Two-mode Rabi model: bounds on ⟨σz⟩

A doublet (σz = ±1, σ₊ = σ₋† = |↑⟩⟨↓|) couples to untruncated oscillators a and b. In units of a's quantum,
H = a†a + b†b + 0.1σz + 0.1(ab + a†b†)(σ₊ + σ₋).
Enclose ⟨σz⟩ in the lowest of the states that H connects to |0,0,↑⟩ (no quanta in a, none in b).

Bounds are rounded outwards (lower ones down, upper ones up), and pivots are rounded down. Widths come from the printed numbers.

abσ₋ annihilates |0,0,↑⟩, and a†b†σ₋ and a†b†σ₊ alternately generate |0,0,↑⟩, |1,1,↓⟩, |2,2,↑⟩, |3,3,↓⟩, |4,4,↑⟩, …. In this chain d(n) = ⟨n|H|n⟩ and β(n) = ⟨n−1|H|n⟩², counting sites from 0.
|2j,2j,↑⟩: d(2j) = 2j + 2j + 0.1 = 4j + 0.1, β(2j) = 0.01(2j)².
|2j+1,2j+1,↓⟩: d(2j+1) = (2j+1) + (2j+1) − 0.1 = 4j + 1.9, β(2j+1) = 0.01(2j+1)².
Thus d = 0.1, 1.9, 4.1, 5.9, 8.1, 9.9, 12.1, 13.9, … and β = 0, 0.01, 0.04, 0.09, 0.16, 0.25, 0.36, 0.49, ….

The lowest state is a trial state for H + εσz, whose lowest level therefore obeys E(ε) ≤ E(0) + ε⟨σz⟩. So E(0) is needed from above, and E(±ε) from below. The state ψ = (20, −1) has Σψ² = 401 and Σdψ² = 40 + 1.9 = 41.9, and the links subtract 2(20√0.01) ≥ 4, so ⟨H⟩ ≤ (41.9 − 4)/401 ≤ 0.0946. Its own value of σz, (400 − 1)/401 ≈ 0.995, is no bound.

For ε = 0.05, d(2j) = 4j + 0.15 and d(2j+1) = 4j + 1.85. For any weight q > 0, a link can lower the energy by at most qψ(n)² + (β/q)ψ(n−1)², by a completed square. So H ≥ diag R, with R(n) = d(n) − q(n) − β(n+1)/q(n+1) and q(0) = 0. The weights q(2j) = 1.6(2j) and q(2j+1) = 1.6(2j+1) give
R(2j) = 4j + 0.15 − 1.6(2j) − 0.00625(2j+1) = 0.7875j + 0.14375,
R(2j+1) = 4j + 1.85 − 1.6(2j+1) − 0.00625(2j+2) = 0.7875j + 0.2375.
Beyond site 3, R(n) ≥ R(4) = 1.71875 ≥ x = 0.144, so there the pivots of H − x, eliminated inwards by p(n) = d(n) − x − β(n+1)/p(n+1), are at least q(n). From q(4) = 6.4, rounding down:
p(3): 5.706 − 0.16/6.4 → 5.681
p(2): 4.006 − 0.09/5.681 → 3.9901
p(1): 1.706 − 0.04/3.9901 → 1.6959
p(0): 0.006 − 0.01/1.6959 → 0.0001
All are positive, so E(0.05) ≥ 0.144.

For ε = −0.05, d(2j) = 4j + 0.05 and d(2j+1) = 4j + 1.95. The same q gives R(2j) = 0.7875j + 0.04375 and R(2j+1) = 0.7875j + 0.3375. Beyond site 3, R(n) ≥ R(4) = 1.61875 ≥ x = 0.0446, and from q(4) = 6.4:
p(3): 5.9054 − 0.16/6.4 → 5.8804
p(2): 4.0054 − 0.09/5.8804 → 3.99
p(1): 1.9054 − 0.04/3.99 → 1.8953
p(0): 0.0054 − 0.01/1.8953 → 0.0001
So E(−0.05) ≥ 0.0446.

Hence ⟨σz⟩ ≥ (0.144 − 0.0946)/0.05 = 0.988 and ⟨σz⟩ ≤ (0.0946 − 0.0446)/0.05 = 1 (which is trivial). With more digits in the energies:
last site kept | ε | lower | upper | width/range of σz
1 | ±0.1 | 0.9926 | 0.9949 | 0.0012
1 | ±0.01 | 0.9898 | 0.9978 | 0.0040
1 | ±0.001 | 0.955 | 1.033 | 0.039
3 | ±0.1 | 0.9930 | 0.9945 | 7.5e-4
3 | ±0.01 | 0.99374 | 0.99389 | 7.5e-5
3 | ±0.001 | 0.993808 | 0.993824 | 8.0e-6
5 | ±0.1 | 0.9930 | 0.9945 | 7.5e-4
5 | ±0.01 | 0.99374 | 0.99389 | 7.5e-5
5 | ±0.001 | 0.993808 | 0.993823 | 7.5e-6

The curvature −E″(0) ≈ 0.014 adds about 0.014|ε| to the width at small ε, while errors in the energies are divided by |ε|. From the row with last site 5 and ε = ±0.001, 0.993808 ≤ ⟨σz⟩ ≤ 0.993823.